An off-centre donor in a parabolic dot and a magnetic field

The confinement has ω_x = 0.5, ω_y = 0.5 and ω_z = 1, and B = 1 lies along z. In effective atomic units and without spin, H = ½(p + A)² + 0.125(x − 2)² + 0.125y² + ½z² − 1/r, with A = (−½y, ½x, 0). Enclose E, the lowest level with even parity under z → −z, in the 3D continuum.

Bounds, including intermediate ones, are rounded outwards (lower ones down, upper ones up). Gaps and percentages come from the printed numbers.

Expanded, H = H₀ − 1/r with H₀ = ½p² + 0.25ρ² + ½z² − ½x + ½L_z + 0.5, where ρ² = x² + y². Its normal modes have Ω⁴ − 1.5Ω² + 0.0625 = 0, or Ω = 0.2071 and 1.207; Ω = 1 along z. So its spectrum in the sector starts at E₀ ≈ 1.207.

By the diamagnetic inequality, 0.34(p + A)² − 1/r ≥ −0.5/0.68. The rest of H is at least 0.6078, so E ≥ −0.1275. Giving 0.16p² to the attraction puts its level n = 1 at −0.5/0.32. Then H₀ − 0.16p² has Ω⁴ − 1.18Ω² + 0.0081 = 0, or Ω = 0.08310 and 1.083; Ω = 0.8246 along z; and a classical minimum of −4/9, so it's at least 0.5509. Together, E ≥ −1.0116. From above, the trial function e^(−λr) with nℓ, m = 1s, 0 has ⟨H⟩ = 0.5λ² − λ + 0.5 + 1/λ², and λ = 1.5 gives E ≤ 0.5695.

To prove E ≥ ε, show that H − ε has no negative eigenvalue. For a share t of the kinetic energy, write H − ε = [t(p² + λ²)/2 − 1/r] + W. The bracket is diagonal in the Sturmians, which are Coulomb functions with the common exponent λ and ⟨1/r⟩ = 1. Its entries are tλn − 1, with n = radial nodes + ℓ + 1, so only the first few are negative. If W ≥ 0, then W ≥ WP(PWP)⁻¹PW for any projector P (Aronszajn), and with P on a few Sturmians that leaves a finite matrix. For one function φ, with w = ⟨s, Wφ⟩ on each Sturmian s, the determinant changes sign, so that one negative eigenvalue is lifted, if ⟨φ, Wφ⟩ + Σw²/(tλn − 1) < 0. Sturmians left out of a table have w = 0.

Take t = 0.32, λ = 1.8 and ε = 0.03. Then H₀ − 0.16p² has Ω⁴ − 1.18Ω² + 0.0081 = 0, or Ω = 0.083095 and 1.0831; Ω = 0.82462 along z; and a classical minimum of −4/9, so it's at least 0.55096. That is at least ε + tλ²/2 = 0.5484, so W ≥ 0. For the single Sturmian φ with nℓ, m = 1s, 0, which L_z annihilates,
  Wφ = [1.224/r − 1.15 + 0.25ρ² + ½z² − ½x]φ.
The table has each operator's element between s and φ at λ = 1. By scaling, w is their sum with the weights −1.15/1.8 ≈ −0.63889, 0.25/1.8³ ≈ 0.042867, 0.5/1.8³ ≈ 0.085734 and −0.5/1.8² ≈ −0.15432, plus 1.224 for s = φ.
s (nℓ, m) | overlap | ρ² | z² | x | w | tλn − 1 | w²/(tλn − 1)
1s, 0 | 1 | 2 | 1 | 0 | 0.7566 | −0.424 | −1.350
2s, 0 | −√2/2 | −3√2 | −3√2/2 | 0 | 0.08802 | 0.152 | 0.05097
2p, 1 | 0 | 0 | 0 | −1 | 0.1543 | 0.152 | 0.1566
2p, −1 | 0 | 0 | 0 | 1 | −0.1543 | 0.152 | 0.1566
3s, 0 | 0 | 2√3 | √3 | 0 | 0.2970 | 0.728 | 0.1212
3p, 1 | 0 | 0 | 0 | 1/2 | −0.07716 | 0.728 | 0.008178
3p, −1 | 0 | 0 | 0 | −1/2 | 0.07716 | 0.728 | 0.008178
3d, 0 | 0 | −√6 | √6 | 0 | 0.1050 | 0.728 | 0.01514
4s, 0 | 0 | −1 | −1/2 | 0 | −0.08573 | 1.304 | 0.0056
4d, 0 | 0 | 1 | −1 | 0 | −0.04287 | 1.304 | 0.0014
The last column and ⟨φ, Wφ⟩ = 0.7566 add up to −0.070 < 0. That lifts the bracket's only negative entry, so E ≥ 0.03.

Now P takes all Sturmians with n ≤ N. The upper bound is Rayleigh–Ritz's in the same shells, with its own λ, and both are checked in interval arithmetic.
N | functions | λ | t | lower | upper | gap/binding | seconds, given λ
1 | 1 | 1.9 | 0.3 | 0.01 | 0.57 | 0.69 | 0.03
2 | 4 | 2.4 | 0.21 | 0.27 | 0.460 | 0.23 | 0.06
3 | 10 | 2.4 | 0.2 | 0.336 | 0.414 | 0.096 | 0.02
5 | 35 | 3 | 0.14 | 0.3881 | 0.3956 | 0.0092 | 0.03
7 | 84 | 3 | 0.139 | 0.39323 | 0.39387 | 7.9e-4 | 0.1
10 | 220 | 3 | 0.139 | 0.393705 | 0.3937211 | 2.0e-5 | 0.8
14 | 560 | 4 | 0.08817 | 0.393718664 | 0.393718737 | 9.0e-8 | 9
λ and t are only roughly tuned in each row, so a row can do worse than an earlier bound. With E₀ ≈ 1.2071067812, the binding energy obeys 0.813388044 ≤ E₀ − E ≤ 0.813388118, and relative gaps use its lower end. The earlier lower bounds fall short of the best upper one by 64% (diamagnetic inequality), 173% (shared kinetic energy) and 45% (one-function projection).

Perturbation theory from −1/2 adds 1.5 at first order, and −43/12 (ℓ = 0), −0.5625 (ℓ = 1) and −5/24 (ℓ = 2) at second order. Its total, −3.35, is below the best lower bound by 460% of the binding energy.

Keeping only the lowest angular momenta, at N = 10 and the same λ, with t searched afresh:
max ℓ | its weight in ψ at N = 14 (uncertified) | lower | upper
0 | 0.8433 | 0.14 | 0.51
1 | 0.1266 | 0.343 | 0.424
2 | 0.0245 | 0.382 | 0.4008
3 | 0.0045 | 0.3911 | 0.3954
4 | 8.3e-4 | 0.39308 | 0.39408

The best Ritz function's moments (uncertified), with the first trial's in brackets, are ⟨1/r⟩ ≈ 1.26 (1.50), ⟨x²⟩ ≈ 0.814 (0.444), ⟨y²⟩ ≈ 0.426 (0.444), ⟨z²⟩ ≈ 0.359 (0.444), ⟨x⟩ ≈ 0.510 (0) and ⟨L_z⟩ ≈ −0.142 (0).

Other levels, bounded the same way:
sector | level | lower | upper | level − E ≥ | ≤
odd in z | 1 | 1.69973 | 1.69980 | 1.30601 | 1.30609

The sector's lowest level of H + gx is concave in g, and its slope is the mean ⟨x⟩. So the chords between lower bounds at ±g and E ≤ 0.393718737 enclose that mean.
g | lower at g | lower at −g | mean ≥ | ≤
0.1 | 0.436900983 | 0.332080970 | 0.43 | 0.62
0.01 | 0.398732982 | 0.388526033 | 0.501 | 0.520
0.002 | 0.394735530 | 0.392694634 | 0.5083 | 0.5121